Moment hierarchy for the spin-1/2 Heisenberg model on a modulated checkerboard lattice, J = (0.3, 1, −0.3, −0.8)

Spins 1/2 sit on an infinite checkerboard lattice with a periodic pattern of couplings. Its 2D cell has eight sites (A1 to A4, B1 to B4), and A4(1,0) is A4 shifted by (1,0) cells. Each cell's 24 bonds form four symmetry classes:
class 1, J₁ = 0.3: A1–A2, A1–A4(1,0), A2–A3(1,0), A3–A4 (making squares)
class 2, J₂ = 1: B1–B2, B1–B3(0,−1), B2–B4(0,−1), B3–B4 (making squares)
class 3, J₃ = −0.3: A1–B2, A1–B3, A2–B1, A2–B4(1,−1), A3–B2, A3–B3, A4–B1(−1,1), A4–B4 (making squares)
class 4, J₄ = −0.8: A1–B1, A1–B1(0,1), A2–B2, A2–B2(1,0), A3–B4, A3–B4(0,−1), A4–B3, A4–B3(−1,0) (making chains)
H = Σ J Sᵢ·Sⱼ counts each bond once, with ħ = 1. Bound the ground-state energy per site, e.

Bounds and proved ranges are rounded outwards (lower ends down, upper ends up), and a tiny safety margin can shift even round values. Gaps and percentages come from the printed numbers.

Let c₁, c₂, c₃, c₄ be the means of ⟨S·S⟩ over each class. Then e = 0.15 c₁ + 0.5 c₂ − 0.3 c₃ − 0.8 c₄. Adding angular momenta shows −c₃ ≥ −1/4 on a bond, −c₄ ≥ −1/4 on a bond, 2c₁ ≥ −1 on a two-arm star (A1, A2, A4(1,0)) and 2c₂ ≥ −1 on a two-arm star (B1, B2, B3(0,−1)). Multiplying by 0.3, 0.8, 0.075 and 0.25 and summing gives e ≥ −0.6000.

Any state bounds e from above. These repeat a unit along the given cell vectors, perhaps with commuting or disjoint gates on top, so that interval arithmetic can evaluate them on the infinite lattice.
optimized unit | repeated by | e ≤
eight unentangled spins | (1,0) (0,1) | −0.2875 + 10⁻⁶
eight spins with 24 commuting gates exp(−iθSᶻSᶻ), one a bond, in local axes | (1,0) (0,1) | −0.3487
one 16-site cluster | (1,1) (1,−1) | −0.3609
one 16-site and one 8-site cluster joined by six 4-site gates | (1,1) (1,−2) | −0.3621

The matrix ⟨P†Q⟩ over any list of operators is positive semidefinite in every state. A ground state averaged over symmetries keeps its energy, so entries can be equated under translations and 8 point operations, and many vanish or coincide by spin symmetries and time reversal. Optimizing over the remaining entries, or moments, is a semidefinite program, whose dual certificate is verified in interval arithmetic. Lists are centred on A1 and B1, with 1 included, and reach is the sum of an operator's sites' distances from the centre, in bonds. For example, with A1, A2, B2 as sites 0 to 2, the matrix's real part, summed over components, includes
P \ Q | S₀ | S₁ | S₂ | iS₀×S₁ | iS₀×S₂
S₀ | 3/4 | c₁ | c₃ | −c₁ | −c₃
S₁ | c₁ | 3/4 | c₄ | c₁ | 0
S₂ | c₃ | c₄ | 3/4 | 0 | c₃
iS₀×S₁ | −c₁ | c₁ | 0 | 3/8 − (1/2)c₁ | (1/2)c₄
iS₀×S₂ | −c₃ | 0 | c₃ | (1/2)c₄ | 3/8 − (1/2)c₃

rung | operators added (how many at each centre) | moments | e ≥ | relative gap to −0.3621 | uncertified c₁, c₂, c₃, c₄ | seconds
1 | Sᵢ to reach 1 (7+7) | 16 | −0.8626 | 138% | −0.75, −0.75, −0.75, 0.75 | <0.1
2 | Sᵢ to reach 2 (23+23) | 52 | −0.8626 | 138% | −0.75, −0.75, −0.75, 0.75 | <0.1
3 | Sᵢ·Sⱼ on bonds to reach 3 (30+30) | 210 | −0.4467 | 23% | −0.52, −0.54, −0.18, 0.19 | <0.1
4 | Sᵢ×Sⱼ on bonds to reach 3 (30+30) | 517 | −0.3858 | 6.5% | −0.41, −0.45, −0.16, 0.19 | 0.2
5 | rank-2 SᵢSⱼ on bonds to reach 3 (30+30) | 517 | −0.3858 | 6.5% | −0.41, −0.45, −0.16, 0.19 | 0.3
6 | products of spins two steps apart to reach 2 (75+75) | 1219 | −0.3813 | 5.3% | −0.42, −0.45, −0.16, 0.18 | 1
7 | three-spin products to reach 2 (60+60) | 1219 | −0.3771 | 4.1% | −0.42, −0.45, −0.16, 0.17 | 2
8 | Sᵢ to reach 3 (47+47); Sᵢ·Sⱼ on bonds to reach 5 (86+86); Sᵢ×Sⱼ on bonds to reach 4 (52+52); rank-2 SᵢSⱼ on bonds to reach 4 (52+52); three-spin products to reach 3 (140+140) | 4208 | −0.3734 | 3.1% | −0.41, −0.45, −0.16, 0.17 | 36
Rank 2 is the symmetric traceless part of the tensor product, and pairs two steps apart get all three products. Three-spin products live on connected triples, as Sᵢ(Sⱼ·Sₖ) and Sᵢ·(Sⱼ×Sₖ). The levels of a two-arm star require 2c₁ ≥ −1, but rungs 1, 2 and 3 have −1.50, −1.50 and −1.04. Rung 4 has −0.82.

Starting from rung 7's −0.3771, each group of operators is either dropped or extended by one shell, and the extensions' gains were used to choose rung 8:
operators | e ≥ if dropped | next reach (how many) | moments | e ≥ if extended
Sᵢ | −0.3799 | 3 (47+47) | 1793 | −0.3755
Sᵢ·Sⱼ on bonds | −0.3772 | 4 (52+52) | 1564 | −0.3767
Sᵢ×Sⱼ on bonds | −0.3801 | 4 (52+52) | 1909 | −0.3760
rank-2 SᵢSⱼ on bonds | −0.3771 | 4 (52+52) | 2254 | −0.3771
products of spins two steps apart | −0.3793 | not run | – | –
three-spin products | −0.3813 | 3 (140+140) | 1596 | −0.3758
Dropping three-spin products costs most, 0.0042 or 28% of that rung's gap. Of the extensions that were run, that of Sᵢ gains most, 0.0016 or 11% of that rung's gap. Adding Sᵢ·Sⱼ on bonds gained 0.4159 at first, but only 0.0001 of that is lost by dropping them now.

Rung 8 raises the −0.6000 worked out above to −0.3734, with a separate certificate that isn't printed. So −0.3734 ≤ e ≤ −0.3621, which is 0.0746 to 0.0859 below the unentangled state's −0.2875. Diagonalizing 16 sites with periods (1,1) (1,−1) gives an uncertified −0.3776, which the lower bound rules out for the infinite lattice. Minimizing and maximizing a mean under rung 7 and e ≤ −0.3621 bounds it too.
symmetry-averaged mean | rung 8, uncertified | best trial state | proved range
c₁ | −0.414 | −0.378 | −0.485 to −0.270
c₂ | −0.446 | −0.444 | −0.487 to −0.375
c₃ | −0.161 | −0.165 | not run
c₄ | 0.171 | 0.167 | 0.087 to 0.228
S·S on A1–A3 (2 steps) | 0.182 | not run | ≥ −0.174
S·S on A1–A3(1,0) (2 steps) | 0.242 | not run | ≥ −0.020
S·S on A1–A1(1,0) (3 steps) | 0.192 | not run | ≥ −0.227
S·S on A1–A4(0,−1) (3 steps) | −0.240 | not run | not run
S·S on A1–A1(1,1) (4 steps) | 0.212 | not run | not run

At other values of J₃, rung 7 and a state with commuting gates, its repeating unit and angles chosen afresh for each row, give these bounds, beside the rung's uncertified means:
J₃ | e ≥ | e ≤ | relative gap | c₁ | c₂ | c₃ | c₄ | S·S on A1–A3
−0.9 | −0.3533 | −0.2944 | 20% | −0.38 | −0.41 | 0.08 | 0.03 | 0.05
−0.7 | −0.3448 | −0.2895 | 19% | −0.43 | −0.45 | 0.004 | 0.07 | 0.01
−0.5 | −0.3523 | −0.3146 | 12% | −0.44 | −0.46 | −0.08 | 0.12 | 0.11
−0.1 | −0.4159 | −0.3907 | 6.4% | −0.40 | −0.43 | −0.22 | 0.20 | 0.22
0.1 | −0.4649 | −0.4391 | 5.9% | −0.38 | −0.41 | −0.27 | 0.22 | 0.23
0.5 | −0.5843 | −0.5516 | 5.9% | −0.34 | −0.37 | −0.33 | 0.23 | 0.24